Blume–Emery–Griffiths model on the compressed body-centred tetragonal lattice, with J₁, J₂, J₃, J₄, K₁ and D

The infinite compressed body-centred tetragonal lattice consists of the integer points (x, y, z) with all three coordinates even or all odd, with metric R² = 2x² + 2y² + z². Each site has a spin S = 0 or ±1, and H = Σ J SᵢSⱼ + Σ K Sᵢ²Sⱼ² + Σ D Sᵢ², counting each pair once, with couplings labelled by symmetry class.

class | R² | example | pairs per site
1 | 4 | (0,0,0) to (0,0,2) | 1
2 | 5 | (0,0,0) to (1,1,1) | 4
3 | 8 | (0,0,0) to (2,0,0) | 2
4 | 12 | (0,0,0) to (2,0,2) | 4

Bound the ground-state energy per site, E₀, for (J₁, J₂, J₃, J₄, K₁, D) = (4, 1, 1, 2, 3, 7), (6, −5, 1, 1, −1, 1), (4, 1, 1, 1, 4, −1) and (4, 3, 2, 1, −1, 3).

With spatial averages Q = ⟨S²⟩, C = ⟨SᵢSⱼ⟩ and X = ⟨Sᵢ²Sⱼ²⟩, the energy per site is E = J₁C₁ + 4J₂C₂ + 2J₃C₃ + 4J₄C₄ + K₁X₁ + DQ. An inequality that holds in every state of a small cluster can be averaged over all the cluster's symmetry images. That makes it a linear constraint on these moments in any configuration, periodic or not. Below, a, b, c, … are the values on a cluster's sites, in order, and brackets give the classes of their pairs. Each step adds a constraint that the last optimum violates, and minimizes E again. The steps were picked from a wider search, with the final certificate known.

For (4, 1, 1, 2, 3, 7), E = 7Q + 4C₁ + 4C₂ + 2C₃ + 8C₄ + 3X₁. Term by term, E ≥ −18 at the moments (Q, C₁, C₂, C₃, C₄, X₁) = (0, −1, −1, −1, −1, 0).
On the pair a (0,0,0), b (2,0,2) [in class 4], a² + b² + 2ab ≥ 0 in all 3² states, so L₁ = Q + C₄ ≥ 0. It was −1 at the last optimum; now linear programming gives E ≥ −11 at (1, −1, −1, −1, −1, 0).
On (0,0,0), (0,0,2) [in class 1], ab + a²b² ≥ 0 in all 3² states, so L₂ = C₁ + X₁ ≥ 0. It was −1; now E ≥ −8 at (1, −1, −1, −1, −1, 1).
On the triangle a (0,0,0), b (1,1,1), c (2,0,2) [ab, bc in class 2; ac in 4], a² + c² + ab + 2ac + bc ≥ 0 in all 3³ states, so L₃ = Q + C₂ + C₄ ≥ 0. It was −1; now E ≥ −4 at (1, −1, 0, −1, −1, 1).
On (0,0,0), (2,0,0), (0,0,2) [ac in 1; ab in 3; bc in 4], b² + c² + ab + ac + 2bc ≥ 0 in all 3³ states, so L₄ = 2Q + C₁ + C₃ + 2C₄ ≥ 0. It was −2; now E ≥ −1 at (1, 0, −1/2, −1, −1/2, 0).
On the sites of L₂, −a² − b² + a²b² ≥ −1 in all 3² states, so L₅ = 1 − 2Q + X₁ ≥ 0. It was −1; now E ≥ −1/2 at (1/2, 0, −1/2, −1, 0, 0).
The certificate is E + 1/2 = 2L₂ + 4L₃ + 2L₄ + (1/2)L₅ + (1/2)X₁, in which no term is negative. From above, a search of periodic cells suggests S = −1 at (0,0,0), (1,1,1); S = +1 at (0,2,2), (1,3,3); otherwise S = 0, with periods (2,2,0), (2,−2,0), (0,0,4) (8-site cell). Per cell SᵢSⱼ sums to 0 over 8, 0 over 32, 0 over 16 and −16 over 32 pairs, and the moments are (1/2, 0, 0, 0, −1/2, 0), so E₀ = −1/2.
Relative to the ordering energy (a uniformly random configuration’s energy minus this one’s), 6 + 1/2 = 13/2, the gap went 269%, 162%, 115%, 54%, 7.7%, 0, and dropping one constraint reopens it to 31% (L₂), 62% (L₃), 54% (L₄) or 7.7% (L₅). The simpler choice of S = −1 where z ≡ 0, 1 mod 4; otherwise S = +1 (4-site cell) has moments (1, −1, 0, 1, −1, 1), so the certificate's nonzero term is X₁ = 1, and it lies (1/2)·1 = 1/2 above the lower bound.

For (6, −5, 1, 1, −1, 1), E = Q + 6C₁ − 20C₂ + 2C₃ + 4C₄ − X₁. With L₁ to L₅, E ≥ −28 at (1, −1, 1, −1, 0, 1).
On the sites of L₃, the integer N = 2b−a−c has ⟨N⟩ = 0 and ⟨N²⟩ = 6Q − 8C₂ + 2C₄, so N(N−1) ≥ 0 gives L₆ = 3Q − 4C₂ + C₄ ≥ 0. It was −1; now E ≥ −24 at (1, −1, 1, −1, 1, 1).
On (0,0,0), (2,0,0), (1,1,1) [ac, bc in 2; ab in 3], (2c−a−b)(2c−a−b−1) ≥ 0 gives L₇ = 3Q − 4C₂ + C₃ ≥ 0. It was −2; now E ≥ −64/3 at (1, −1, 2/3, −1/3, −1/3, 1).
On the sites of L₃, −ab + ac − bc ≥ −1 in all 3³ states, so L₈ = 1 − 2C₂ + C₄ ≥ 0. It was −2/3; now E ≥ −20 at (1, −1, 1, 1, 1, 1).
On (0,0,0), (1,1,1), (0,0,2) [ac in 1; ab, bc in 2], a² + c² − ab + ac − bc − a²c² ≥ 0 in all 3³ states, so L₉ = 2Q + C₁ − 2C₂ − X₁ ≥ 0. It was −2; now E ≥ −12 at (1, −1/3, 1/3, −1, −1/3, 1).
On a (0,0,0), b (2,0,0), c (1,−1,1), d (1,1,1), e (0,0,2), add these lines, whose means follow the arrows:
  a² + e² → 2Q
  ae → C₁
  −(ac + ad + bc + bd + ce + de) → −6C₂
  ab + cd → 2C₃
  be → C₄
  −a²e² → −X₁
Over 3⁵ states the least sum is −1, so L₁₀ = 1 + 2Q + C₁ − 6C₂ + 2C₃ + C₄ − X₁ ≥ 0. It was −8/3; now E ≥ −68/7 at (1, −5/7, 1/7, 1/7, −5/7, 1).
On a (0,0,0), b (2,0,0), c (1,1,1), d (0,0,2), e (2,0,2), add:
  a² + b² + d² + e² → 4Q
  ad + be → 2C₁
  −(ac + bc + cd + ce) → −4C₂
  ab + de → 2C₃
  ae + bd → 2C₄
  −(a²d² + b²e²) → −2X₁
Over 3⁵ states the least sum is 0, so L₁₁ = 2Q + C₁ − 2C₂ + C₃ + C₄ − X₁ ≥ 0. It was −4/7; now E ≥ −28/3 at (1, −1/3, 1/3, 1/3, −1/3, 1).
The certificate is E + 28/3 = 5L₅ + (8/3)L₈ + (14/3)L₉ + (2/3)L₁₀ + (2/3)L₁₁ + (1 − Q). Take S = −1 where x + y − 2z ≡ 0, 2, 4 mod 12; otherwise S = +1 (6-site cell). Per cell SᵢSⱼ sums to −2 over 6, 8 over 24, 4 over 12 and −8 over 24 pairs, which matches the optimum, so E₀ = −28/3.
Relative to the ordering energy, 2/9 + 28/3 = 86/9, the gap went 195%, 153%, 126%, 112%, 28%, 4.0%, 0, and dropping one constraint reopens it to 38% (L₅), 28% (L₈), 49% (L₉), 14% (L₁₀) or 4.0% (L₁₁). For general couplings the multipliers are J₁ + K₁ on L₅, (8J₄ − J₁ − 2J₂ − 4J₃)/3 on L₈, (2J₁ − 2J₂ − 4J₃ − 4J₄)/3 on L₉, (2J₃ − J₁ − 2J₂ − 4J₄)/3 on L₁₀, (2J₁ + 4J₂ + 2J₃ + 8J₄)/3 on L₁₁ and −2K₁ − D on (1 − Q). Varying K₁ alone, the proof holds for −6 ≤ K₁ ≤ −1/2.

For (4, 1, 1, 1, 4, −1), E = −Q + 4C₁ + 4C₂ + 2C₃ + 4C₄ + 4X₁. With L₁ to L₁₁, E ≥ −7 at (1, −1, −1, −1, 0, 1).
On the sites of L₄, a² + c² + ab + ac + bc − a²c² ≥ 0 in all 3³ states, so L₁₂ = 2Q + C₁ + C₃ + C₄ − X₁ ≥ 0. It was −1; now E ≥ −16/3 at (2/3, −1/3, −1, −1, 1/3, 1/3).
On the sites of L₃, ab + ac + bc ≥ −1 in all 3³ states, so L₁₃ = 1 + 2C₂ + C₄ ≥ 0. It was −2/3; now E ≥ −9/2 at (1/2, 0, −1/2, −1, 0, 0).
On the sites of L₄, 2b² + 2ab + ac + 2bc + a²c² ≥ 0 in all 3³ states, so L₁₄ = 2Q + C₁ + 2C₃ + 2C₄ + X₁ ≥ 0. It was −1; now E ≥ −4 at (2/3, −1/3, −2/3, −1, 1/3, 1/3).
On the tetrahedron a (0,0,0), b (2,0,0), c (1,1,1), d (0,0,2), add:
  2d² + b² + c² → 4Q
  3ad → 3C₁
  4cd + 3bc + 2ac → 9C₂
  2ab → 2C₃
  4bd → 4C₄
  a²d² → X₁
Over 3⁴ states the least sum is −1, so L₁₅ = 1 + 4Q + 3C₁ + 9C₂ + 2C₃ + 4C₄ + X₁ ≥ 0. It was −11/3; now E ≥ −10/3 at (8/9, −7/9, −1/9, 5/9, −7/9, 7/9).
On the rectangle a (0,0,0), b (2,0,0), c (0,0,2), d (2,0,2), add:
  a² + b² + c² + d² → 4Q
  2(ac + bd) → 4C₁
  2(ab + cd) → 4C₃
  2(ad + bc) → 4C₄
Over 3⁴ states the least sum is 0, so L₁₆ = Q + C₁ + C₃ + C₄ ≥ 0. It was −1/9; now E ≥ −22/7 at (6/7, −5/7, −1/7, 4/7, −5/7, 5/7).
On the sites of L₁₁, add:
  a² + b² + d² + e² → 4Q
  2(ad + be) → 4C₁
  ac + bc + cd + ce → 4C₂
  2(ab + de) → 4C₃
  2(ae + bd) → 4C₄
Over 3⁵ states the least sum is 0, so L₁₇ = Q + C₁ + C₂ + C₃ + C₄ ≥ 0. It was −1/7; now E ≥ −3 at (1, −1, 0, 1, −1, 1).
The certificate is E + 3 = 2L₂ + L₃ + 2L₅ + L₁₃ + L₁₆ + L₁₇. Take S = −1 where z ≡ 0, 1 mod 4; otherwise S = +1 (4-site cell). Per cell SᵢSⱼ sums to −4 over 4, 0 over 16, 8 over 8 and −16 over 16 pairs, which matches the optimum, so E₀ = −3.
Relative to the ordering energy, 10/9 + 3 = 37/9, the gap went 97%, 57%, 36%, 24%, 8.1%, 3.5%, 0, and dropping one constraint reopens it to 36% (L₂), 49% (L₅) or 3.5% (L₁₇). Dropping just L₃, L₁₃ or L₁₆ costs nothing. As X₁ = 1 + 2L₃ + L₅ − 2L₁₃ − 2L₁₆ + 2L₁₇, and X₁ ≤ 1 always, any configuration within ε of E₀ has 1 − 2ε ≤ X₁ ≤ 1.

For (4, 3, 2, 1, −1, 3), E = 3Q + 4C₁ + 12C₂ + 4C₃ + 4C₄ − X₁. With L₁ to L₁₇, E ≥ −26/3 at (1, −1/6, −5/6, −1, 1, 1).
On the sites of L₇, ab + ac + bc ≥ −1 in all 3³ states, so L₁₈ = 1 + 2C₂ + C₃ ≥ 0. It was −5/3; now E ≥ −58/9 at (1, −1, −5/9, 1/9, 4/9, 1).
On the sites of L₉, a² + c² + ab + ac + bc − a²c² ≥ 0 in all 3³ states, so L₁₉ = 2Q + C₁ + 2C₂ − X₁ ≥ 0. It was −10/9; now E ≥ −26/5 at (1, −1/5, −2/5, −1/5, −1/5, 1).
On the sites of L₁₁, add:
  a² + b² + d² + e² → 4Q
  ad + be → 2C₁
  ac + bc + cd + ce → 4C₂
  ab + de → 2C₃
  ae + bd → 2C₄
  −(a²d² + b²e²) → −2X₁
Over 3⁵ states the least sum is 0, so L₂₀ = 2Q + C₁ + 2C₂ + C₃ + C₄ − X₁ ≥ 0. It was −2/5; now E ≥ −17/4 at (3/4, 0, −1/2, 0, 0, 1/2).
On the octahedron a (0,0,0), b (2,0,0), c (1,−1,1), d (1,1,1), e (0,0,2), f (2,0,2), add:
  2(a² + b² + e² + f²) + c² + d² → 10Q
  4(ae + bf) → 8C₁
  3(ac + ad + bc + bd + ce + cf + de + df) → 24C₂
  4(ab + ef) + 2cd → 10C₃
  4(af + be) → 8C₄
Over 3⁶ states the least sum is 0, so L₂₁ = 5Q + 4C₁ + 12C₂ + 5C₃ + 4C₄ ≥ 0. It was −9/4; now E ≥ −10/3 at (1, −1/3, −1/3, 1/3, −1/3, 1).
The certificate is E + 10/3 = (1/3)L₅ + (2/3)L₁₃ + (2/3)L₁₉ + (2/3)L₂₀ + (2/3)L₂₁ + (7/3)(1 − Q). Take S = −1 where 3x + 3y + 2z ≡ 0, 2, 6 mod 12; otherwise S = +1 (6-site cell). Per cell SᵢSⱼ sums to −2 over 6, −8 over 24, 4 over 12 and −8 over 24 pairs, which matches the optimum, so E₀ = −10/3.
Relative to the ordering energy, 14/9 + 10/3 = 44/9, the gap went 109%, 64%, 38%, 19%, 0, and dropping one constraint reopens it to 1.4% (L₅), 5.5% (L₁₃), 14% (L₁₉), 2.5% (L₂₀) or 19% (L₂₁). For general couplings the multipliers are (7J₁ − 8J₂ − 8J₃ + 16J₄ + 3K₁)/3 on L₅, (2J₂ + 8J₄ − J₁ − 4J₃)/3 on L₁₃, (2J₁ + 2J₂ − 4J₃ − 4J₄)/3 on L₁₉, (5J₁ − 10J₂ − 4J₃ + 20J₄)/3 on L₂₀, (2J₂ + 2J₃ − J₁ − 4J₄)/3 on L₂₁ and (10J₂ + 10J₃ − 5J₁ − 20J₄ − 6K₁ − 3D)/3 on (1 − Q). Varying J₄ alone, the proof holds for 15/16 ≤ J₄ ≤ 27/20.

The searches whose results were kept took 0.7 s.